The dipole moment μ_z of BeBr⁻ from energy bounds alone

BeBr⁻ has a bond of 2.18 Å, with z pointing from Be to Br. Ĥ is the Coulomb Hamiltonian of 10 electrons (30 more are frozen) in 8 orbitals: 8σ² 9σ² 4π⁴ 10σ² of Hartree–Fock (RHF) in aug-cc-pVDZ, and the 3 virtual combinations closest to the ANO-RCC-MB space. Its rounded integrals define a finite-basis problem, not the continuum one. Energies are in mEh, with totals counted from E(RHF) = −2587.065 Eh. The Fock levels are 8σ −806 (89% on Br), 9σ −304 (83% on Br), 4π −241 (96% on Br), 10σ −53 (95% on Be), 5π 305 (96% on Be) and 11σ 457 (78% on Be). Percentages are uncertified weights of orbitals on atoms and, below, of vectors in excitations i → a of the RHF determinant (only the largest are listed).

ψ is the lowest of 328 ¹A₁ states (in C₂v), and A is the dipole moment μ_z, Σqz over all charges q, about the centre of nuclear charge (in D). Operators are projected on these states. Enclose ⟨A⟩ in ψ from the concavity of the lowest energy of Ĥ + λA, using a sharp floor under the second level and these trial states, found anew at each λ in fixed orbitals: configuration interaction truncated by excitation rank. Bounds are rounded outwards. Widths are taken from the printed bounds; other table entries, intermediate steps and diagnostics use unrounded values.

As exceptions, the worked example's bounds on ⟨A⟩, its δ, each λ* and ratios quoted in the text come from the printed numbers. The Ritz bound U is rounded up, and Temple's L down.

Shell by shell, RHF gives −11.280 (frozen electrons) − 2×0.669 (8σ) + 2×0.059 (9σ) − 4×0.785 (4π) + 2×11.917 (10σ) ≈ 8.19. A's spectrum lies between A₋ = −8.3 and A₊ = 70.4. With ψ as a trial state, the lowest ¹A₁ level of Ĥ + λ(A − 8.2) obeys E₀(λ) ≤ E₀(0) + λ(⟨A⟩ − 8.2). So ⟨A⟩ is enclosed by a Ritz bound U ≥ E₀(0) and Temple's L = E − σ²/(β − E) ≤ E₀(±λ), where E and σ are a trial state's mean energy and spread. β is the second level (at λ = 0, 72% 10σ² → 5π²) rounded down, and is proved by an untimed Cholesky factorization after lifting the lowest state. λ is in mEh per D.

CISDT (127 functions) has U = −29.74. At λ = 5, L = −34.585 − 25.088²/(228 + 34.585) ≈ −36.99, so ⟨A⟩ ≥ 8.2 + (−36.99 + 29.74)/5 ≈ 6.7. At λ = −5, L = −31.652 − 26.167²/(233 + 31.652) ≈ −34.24, so ⟨A⟩ ≤ 8.2 + (−29.74 + 34.24)/5 ≈ 9.1.
λ | E | σ | β | L | ⟨A⟩
−20 | −76.98 | 25.7 | 106 | −80.60 | ≤ 10.8
−10 | −40.17 | 26.1 | 196 | −43.05 | ≤ 9.6
−5 | −31.65 | 26.2 | 233 | −34.24 | ≤ 9.1
−2 | −29.71 | 26.1 | 251 | −32.13 | ≤ 9.4
−1 | −29.59 | 26.0 | 254 | −31.98 | ≤ 10.5
0 | −29.75 | 25.9 | 253 | −32.12 | –
1 | −30.17 | 25.8 | 250 | −32.55 | ≥ 5.3
2 | −30.86 | 25.7 | 245 | −33.25 | ≥ 6.4
5 | −34.58 | 25.1 | 228 | −36.99 | ≥ 6.7
10 | −46.27 | 23.6 | 196 | −48.58 | ≥ 6.3
20 | −89.83 | 19.5 | 124 | −91.61 | ≥ 5.1

Summed over excited states, the uncertified curvature −E₀″(0) is χ = 2×2.70²/297 (56% 10σ → 11σ) + 2×4.28²/322 (43% 10σ² → 5π²) + 2×2.77²/355 (44% 10σ² → 5π²) + 2×3.47²/494 (55% 9σ → 11σ) + … ≈ 0.269. If the uncertainty δ = U − L(0) = 2.38 and χ stayed constant, ±λ would give a width of 2δ/λ + χλ, which is least, 2.3, at λ* = √(4.76/0.269) ≈ 4.2. Of the actual 2.4, rounding aside, about 57% comes from curvature, 35% from the errors of L and the rest from the error of U.

For each trial space, trying round λ in a range set by λ*, the excitation gap and A's spread, and with the width in units of 0.276, the distance from RHF's 8.192 to the uncertified true 7.916:
trial | dimension | ms each | δ | λ* | best λ tried | lower | upper | width
RHF | 1 | <0.1 | 73 | 23 | ±10 | −4 | 21 | 91
CISD | 44 | 0.5 | 4.9 | 6.0 | ±5 | 5.9 | 9.6 | 13
CISDT | 127 | 1 | 2.4 | 4.2 | ±5 | 6.7 | 9.1 | 8.7
CISDTQ | 251 | 4 | 0.081 | 0.78 | ±1 | 7.69 | 8.13 | 1.6
CISDTQ5 | 309 | 5 | 0.00068 | 0.071 | ±0.1 | 7.896 | 7.937 | 0.15

From CISDT to CISDTQ5, δ shrinks 3500-fold and the width 59-fold. The RHF value, 8.1918, is first excluded by CISDTQ, and CISDTQ5 proves that correlation in this space lowers ⟨A⟩ by 0.254 to 0.296 D. ⟨A⟩ is positive, as CISD is the first to prove. Of the uncertified shift, −0.276, changes of occupation (chiefly 9σ −0.015, 4π −0.008, 10σ −0.102, 5π +0.112 and 11σ +0.015) supply −0.086. The other −0.190 is off-diagonal, A_pq times the density matrix, with its largest terms from 10σ–11σ (2×3.87×(−0.0371) ≈ −0.29), 4π–5π (4×1.73×0.0245 ≈ 0.17) and 9σ–10σ (2×2.73×(−0.0248) ≈ −0.14).

Varying Be–Br, with new orbitals but λ kept near its best value above, CISDTQ5 gives:
Be–Br | RHF value | β − U | δ | λ | lower | upper
1.90 Å | 9.43 | 299 | 0.0026 | ±0.2 | 9.224 | 9.294
2.18 Å | 8.19 | 283 | 0.00068 | ±0.1 | 7.896 | 7.937
2.60 Å | 5.71 | 252 | 9.3×10⁻⁵ | ±0.05 | 5.295 | 5.317
2.90 Å | 4.02 | 237 | 7.8×10⁻⁵ | ±0.05 | 3.505 | 3.527
3.50 Å | 1.59 | 231 | 5.1×10⁻⁶ | ±0.05 | 0.982 | 0.999

So ⟨A⟩ falls at each step from 1.90 Å to 3.50 Å.